The Ising ferromagnet in a field on the edge-decorated honeycomb lattice, from its Lee–Yang zeros

The infinite edge-decorated honeycomb lattice has sites A to E in each cell (r₁,r₂). The bonds are A–B, A–C, A–E(0,−1), B–D(−1,0), C–D, D–E and their translates, where a bare letter means cell 0. Relative to all spins up, each bond of unlike spins has weight u = e^(−2βJ) = 2/5, and each down spin z = e^(−2βh) = 1/2. Bound p = lim (ln Z)/N per site.

Bounds, including that on the zeros' angle, are rounded outwards (lower ones down, upper ones up). Gaps come from the printed numbers.

By Lee and Yang all zeros lie at z = e^(iθ), so p is the mean of g(x) = ½ ln(1/4 + (1/2)x) over x = 2 − 2cos θ in [0, 4], and g's derivatives alternate in sign. The cluster expansion p = Σ bₖzᵏ gives cₖ = ⟨cos kθ⟩ = −k bₖ, and then ⟨x⟩ = 2 − 2c₁, ⟨x²⟩ = 6 − 8c₁ + 2c₂, and so on.

A cell has three sites of coordination 2 and two sites of coordination 3, six bonds, no triangles and no four-rings. Expanding the density of down spins on Weitz's tree of self-avoiding walks gives, per cell of five sites:
5b₁ = 3u² + 2u³, so c₁ = −76/625
5b₂ = 6u³ − (3/2)u⁴ − 6u⁵ − u⁶, so c₂ ≈ −0.1120
5b₃ = 6u³ + 3u⁴ − 18u⁵ − 11u⁶ + 12u⁷ + 9u⁸ + (2/3)u⁹, so c₃ ≈ −0.1543
5b₄ = 2u³ + 12u⁴ − 18u⁵ − 57u⁶ + 30u⁷ + (333/4)u⁸ − 2u⁹ − 39u¹⁰ − 12u¹¹ − (1/2)u¹², so c₄ ≈ −0.09279
5b₅ = 18u⁴ − 128u⁶ − 30u⁷ + 315u⁸ + 138u⁹ − (1572/5)u¹⁰ − 198u¹¹ + 95u¹² + 90u¹³ + 15u¹⁴ + (2/5)u¹⁵, so c₅ ≈ −0.09094
5b₆ = 12u⁴ + 30u⁵ − 147u⁶ − 288u⁷ + (1149/2)u⁸ + 1022u⁹ − 903u¹⁰ − 1722u¹¹ + (899/2)u¹² + 1380u¹³ + 186u¹⁴ − 404u¹⁵ − (345/2)u¹⁶ − 18u¹⁷ − (1/3)u¹⁸, so c₆ ≈ −0.04167
The next cₖ are about −0.0106, 0.00763, 0.0393, 0.0343, 0.0455, 0.0314, 0.0187, 0.0119.

For k = 0, 1, …, the moments mₖ = ⟨xᵏ⟩ begin 1, 1402/625, 527246/78125, then about 22.6123, 79.6289, 288.398. The means of (4 − x)xᵏ begin 1098/625, 173754/78125, then about 4.38271, 10.8202, 30.1172. These means, and the rules and series below, use the unrounded cₖ.

A Gauss, Radau or Lobatto rule replaces the spectrum by a few weighted nodes with the same moments up to order K, fixing none, one or both ends of x's range as nodes. The others are the roots of a polynomial that is orthogonal under the weight which vanishes at those ends. The rule integrates a Hermite interpolant of g, whose remainder has one sign, so rules with a node at 0 give lower bounds and the others upper bounds.
K = 1: Lobatto gives (549/1250) g(0) + (701/1250) g(4) ≈ −0.30443 + 0.22738, so p ≥ −0.078.
   Gauss gives g(1402/625), so p ≤ 0.158.
K = 2: Radau gives 0.2544 g(0) + 0.74561 g(3.0085) ≈ −0.1763 + 0.2095, so p ≥ 0.033.
   Radau gives 0.6426 g(1.266) + 0.3574 g(4) ≈ −0.040 + 0.145, so p ≤ 0.105.
K = 3: Lobatto gives 0.15705 g(0) + 0.55613 g(1.971) + 0.28682 g(4) ≈ −0.109 + 0.059 + 0.116, so p ≥ 0.066.
   Gauss, from the roots of x² − 4.3531x + 3.0162, gives 0.4746 g(0.8646) + 0.52539 g(3.4885) ≈ −0.0907 + 0.1813, so p ≤ 0.091.
K = 4: Radau, from the roots of x² − 5.02464x + 5.03646, gives 0.10204 g(0) + 0.4546 g(1.383) + 0.44333 g(3.6416) ≈ −0.07073 − 0.01370 + 0.16136, so p ≥ 0.0769.
   Radau, from the roots of x² − 3.364x + 1.764, gives 0.3679 g(0.6500) + 0.4077 g(2.714) + 0.2244 g(4) ≈ −0.1018 + 0.0967 + 0.0910, so p ≤ 0.0859.

Gaps are relative to the last row's midpoint, p ≈ 0.0834, and some odd K are skipped.
K | p ≥ | p ≤ | gap/p
5 | 0.0809 | 0.0843 | 4.1%
6 | 0.0823 | 0.0838 | 1.8%
7 | 0.08297 | 0.08349 | 0.62%
8 | 0.08320 | 0.08341 | 0.25%
10 | 0.083327 | 0.083361 | 0.041%
12 | 0.0833481 | 0.0833538 | 0.0068%
14 | 0.08335163 | 0.08335258 | 0.0011%
These rules and 14 exact moments took 0.09 s. Up to K = 1 the lower rules don't beat the trivial p ≥ 0. The cluster expansion begins with about 0.06080 + 0.01400 + 0.006429 + 0.001450 ≈ 0.08268. Over a range of z, K = 8 gives:
z | p ≥ | p ≤
1/10 | 0.012774 | 0.012775
1/4 | 0.034814 | 0.034815
1/2 | 0.08320 | 0.08341
3/4 | 0.1523 | 0.1574
9/10 | 0.198 | 0.219

The magnetization is M = ⟨(3/4)/(1/4 + (1/2)x)⟩. That function's derivatives have the opposite signs, so the K = 14 rules swap sides and give 0.765401 ≤ M ≤ 0.765427. The lowest node of the upper rule for p, x = 0.252, proves that zeros come within 0.508 radians of z = 1.